A two-electron CdSe quantum dot in a magnetic field

Two electrons move in a continuous plane with ħω₀ = 2 meV of parabolic confinement and a perpendicular field of 1 T. CdSe is modelled by one band with m* = 0.13, dielectric constant 9.5 and |g*| = 0.7, taking 1 hartree = 27211.4 meV and μ_B = 0.057884 meV/T as exact. Is the ground state a singlet or a triplet?

Bounds on ε, on energies and on the fields at which levels change order are rounded outwards (lower ones down, upper ones up). Percentages come from the printed bounds.

In meV, ½ħω_c = 0.057884 × 1/0.13 = 0.445262, ħω = √(2² + 0.445262²) = 2.04897, and the effective hartree is 27211.4 × 0.13/9.5² = 39.1965. So the relative motion is p² + r²/4 + λ/r with λ = √(39.1965/2.04897) = 4.37377. If λ/r raises its lowest level of angular momentum m by ε, the energy is 2.04897(2 + m + ε) − 0.445262m, less 0.7 × 0.057884 × 1 = 0.040519 for the triplets of odd m. Only m ≥ 0 can win.

In the free state, Bazley gives ε ≥ min(λ/⟨r⟩, 2), and first order ε ≤ λ⟨r⟩/(2m + 1). The tangent 1/r ≥ 3/2a − r²/2a³ leaves an oscillator.
m | ⟨r⟩ | Bazley | a | tangent | first order
0 | √(π/2) | 2.000 | 2.2 | 2.9821 + 1(√0.1785 − 1), so 2.404 | 5.482
1 | (3/2)√(π/2) | 2.000 | 2.5 | 2.6243 + 2(√0.4402 − 1), so 1.951 | 2.741
2 | (15/8)√(π/2) | 1.861 | 2.8 | 2.3431 + 3(√0.6015 − 1), so 1.669 | 2.056

Now let f be that state times n powers of r. Rayleigh–Ritz gives upper bounds, and the inner projection λ/r ≥ λ|g⟩⟨g|r|g⟩⁻¹⟨g|, on the functions g = (free Hamiltonian − energy)f, gives lower ones.
m | at λ = 0 | simple bounds | n = 8
0 | 4.098 | [9.023, 15.331] | [10.31261, 10.31262]
1 | 5.661 | [9.759, 11.278] | [10.35130, 10.35131]
2 | 7.305 | [11.118, 11.519] | [11.14881, 11.14882]
The tangent at a = 3.1 puts m = 3 above 11.897 even with the Zeeman term, and rises by about 1.3 for each further m. So the ground state is the m = 0 singlet, with the m = 1 triplet 0.03868 to 0.03870 meV higher. Of the listed m, the simple bounds would leave m = 0, 1 and 2 open.

The first five m have these energies at other fields, where a higher m may lie lower.
B (T) | ħω | λ | m = 0 | m = 1 | m = 2 | m = 3 | m = 4
0 | √(4 + 0²) = 2.000 | 4.427 | [10.118, 10.119] | [10.625, 10.626] | [11.793, 11.794] | [13.273, 13.274] | [14.914, 14.915]
0.25 | √(4 + 0.1113²) = 2.003 | 4.424 | [10.130, 10.131] | [10.517, 10.518] | [11.586, 11.587] | [12.947, 12.948] | [14.490, 14.491]
0.5 | √(4 + 0.22263²) = 2.0124 | 4.413 | [10.167, 10.168] | [10.436, 10.437] | [11.410, 11.411] | [12.657, 12.658] | [14.107, 14.108]
1.5 | √(4 + 0.667892²) = 2.10857 | 4.312 | [10.548, 10.549] | [10.364, 10.365] | [11.001, 11.002] | [11.844, 11.845] | [12.975, 12.976]
2 | √(4 + 0.89052²) = 2.1893 | 4.231 | [10.865, 10.866] | [10.467, 10.468] | [10.959, 10.960] | [11.626, 11.627] | [12.628, 12.629]
3 | √(4 + 1.336²) = 2.405 | 4.037 | [11.703, 11.704] | [10.895, 10.896] | [11.138, 11.139] | [11.502, 11.503] | [12.294, 12.295]

These selected pairs of levels provably change order:
m | n | between (T) | width/upper end | time
0 and 1 | 2 | not resolved | – | –
0 and 1 | 3 | 1.066 and 1.102 | 3.3% | 0.21 s
0 and 1 | 4 | 1.08573 and 1.08574 | 0.00092% | 0.18 s
1 and 3 | 8 | 4.36671 and 4.36672 | 0.00023% | 0.23 s
1 and 2 | 8 | 4.20637 and 4.20638 | 0.00024% | 0.23 s